Moment hierarchy for the mixed-field Ising antiferromagnet on the doubly decorated honeycomb lattice, J = (1, 1), g = 2, h = 0.6

Spins 1/2 with Pauli matrices X, Y, Z sit on the infinite honeycomb lattice with two extra sites in a row on every bond. Its 2D cell has eight sites (A1, A2, B1 to B6), and B6(−1,0) is B6 shifted by (−1,0) cells. Each cell's nine bonds form two symmetry classes:
class 1, J₁ = 1: A1–B1, A1–B2, A1–B3, A2–B4, A2–B5, A2–B6 (making three-arm stars)
class 2, J₂ = 1: B1–B4, B2–B6(−1,0), B3–B5(0,−1) (making dimers)
H = Σ J ZᵢZⱼ − h Σ Xᵢ − g Σ Zᵢ counts each bond once, with g = 2 and h = 0.6. Bound the ground-state energy per site, e.

Bounds and proved ranges are rounded outwards (lower ends down, upper ends up). Gaps and percentages come from the printed numbers.

Let z₁, z₂ be the means of ⟨ZZ⟩ over each class, x(A), x(B) those of ⟨X⟩ over each letter's sites and m(A), m(B) those of ⟨Z⟩ over each letter's sites. Then e = 0.75 z₁ + 0.375 z₂ − 0.15 x(A) − 0.45 x(B) − 0.5 m(A) − 1.5 m(B). A site's X term anticommutes with its half of its bonds plus its Z term, of norm 3.5 at an A site and 3 at a B site. Their squares add, so e ≥ −(1/4)√(0.6² + 3.5²) − (3/4)√(0.6² + 3²) ≥ −3.1824.

Any state bounds e from above. These repeat a unit along the given cell vectors, perhaps with commuting or disjoint gates on top, so that interval arithmetic can evaluate them on the infinite lattice.
optimized unit | repeated by | e ≤
eight unentangled spins | (1,0) (0,1) | −1.4872
eight spins with 9 commuting gates exp(−iθSᶻSᶻ), one a bond, in local axes | (1,0) (0,1) | −1.4983
two 12-site clusters | (1,0) (1,−3) | −1.4989
two 12-site clusters joined by four 4-site and one 2-site gate | (1,0) (1,−3) | −1.5015

The matrix ⟨P†Q⟩ over any list of operators is positive semidefinite in every state. A ground state averaged over symmetries keeps its energy, so entries can be equated under translations and 12 point operations, and many vanish or coincide by spin symmetries and time reversal. Optimizing over the remaining entries, or moments, is a semidefinite program, whose dual certificate is verified in interval arithmetic. Lists are centred on A1 and B1, with 1 included, and reach is the sum of an operator's sites' distances from the centre, in bonds. For example, with A1, B1, B2, B3 as sites 0 to 3, the matrix's real part includes
P \ Q | Z₀ | Z₁ | Z₂ | Z₃ | iY₀
Z₀ | 1 | z₁ | z₁ | z₁ | x(A)
Z₁ | z₁ | 1 | ⟨Z₁Z₂⟩ | ⟨Z₁Z₂⟩ | 0
Z₂ | z₁ | ⟨Z₁Z₂⟩ | 1 | ⟨Z₁Z₂⟩ | 0
Z₃ | z₁ | ⟨Z₁Z₂⟩ | ⟨Z₁Z₂⟩ | 1 | 0
iY₀ | x(A) | 0 | 0 | 0 | 1

rung | operators added (how many at each centre) | moments | e ≥ | relative gap to −1.5015 | seconds
1 | X, Y, Z to reach 1 (12+9); H's own bond strings to reach 1 (3+2) | 27 | −1.5063 | 0.32% | <0.1
2 | X, Y, Z to reach 4 (48+42); H's own bond strings to reach 5 (9+9) | 165 | −1.5054 | 0.26% | 0.1
3 | other Pauli strings on bonds to reach 3 (48+40) | 508 | −1.5019 | 0.027% | 0.4
4 | products of spins two steps apart to reach 2 (54+36) | 917 | −1.5017 | 0.013% | 1
5 | three-spin products to reach 2 (81+27) | 1282 | −1.5017 | 0.013% | 3
6 | X, Y, Z to reach 6 (84+84); other Pauli strings on bonds to reach 5 (72+72); three-spin products to reach 5 (162+135) | 4394 | −1.5017 | 0.013% | 34
Three-spin products live on connected triples.

Starting from rung 5's −1.5017, each group of operators is either dropped or extended by one shell, and the extensions' gains were used to choose rung 6:
operators | e ≥ if dropped | next reach (how many) | moments | e ≥ if extended
X, Y, Z | −1.5018 | 5 (66+60) | 1765 | −1.5017
H's own bond strings | −1.5017 | 7 (15+13) | 1427 | −1.5017
other Pauli strings on bonds | −1.5018 | 5 (72+72) | 1922 | −1.5017
products of spins two steps apart | −1.5017 | 4 (81+81) | 1927 | −1.5017
three-spin products | −1.5017 | 3 (162+108) | 1695 | −1.5017

Rung 4 raises the −3.1824 found by hand to −1.5017, with a separate certificate that isn't printed. So −1.5017 ≤ e ≤ −1.5015. Diagonalizing 16 sites with periods (1,0) (1,−2) gives an uncertified −1.5017. Minimizing and maximizing a mean under rung 5 and e ≤ −1.5015 bounds it too.
symmetry-averaged mean | rung 6, uncertified | best trial state | proved range
z₁ | −0.675 | −0.676 | −0.702 to −0.646
z₂ | 0.780 | 0.783 | 0.751 to 0.806
x(A) | 0.671 | 0.671 | not run
x(B) | 0.394 | 0.393 | not run
m(A) | −0.644 | −0.647 | not run
m(B) | 0.888 | 0.890 | 0.873 to 0.902
ZZ on A1–B4 (2 steps) | −0.565 | not run | −0.606 to −0.521
ZZ on A1–A2 (3 steps) | 0.408 | not run | 0.352 to 0.460
ZZ on A1–B5 (4 steps) | −0.570 | not run | −0.610 to −0.526

At other values of g, rung 5 and a state with commuting gates, its repeating unit and angles chosen afresh for each row, give these bounds, beside some of the rung's uncertified means:
g | e ≥ | e ≤ | relative gap | m(A) | m(B) | ZZ on A1–B4
0.5 | −1.2138 | −1.2130 | 0.066% | 0.01 | 0.02 | 0.92
1 | −1.2316 | −1.2302 | 0.11% | 0.02 | 0.07 | 0.87
1.5 | −1.2875 | −1.2772 | 0.81% | −0.15 | 0.36 | 0.40
2.5 | −1.7741 | −1.7728 | 0.073% | −0.37 | 0.92 | −0.34
3 | −2.1086 | −2.1080 | 0.028% | 0.25 | 0.92 | 0.23
4 | −2.9796 | −2.9795 | 0.0034% | 0.87 | 0.96 | 0.84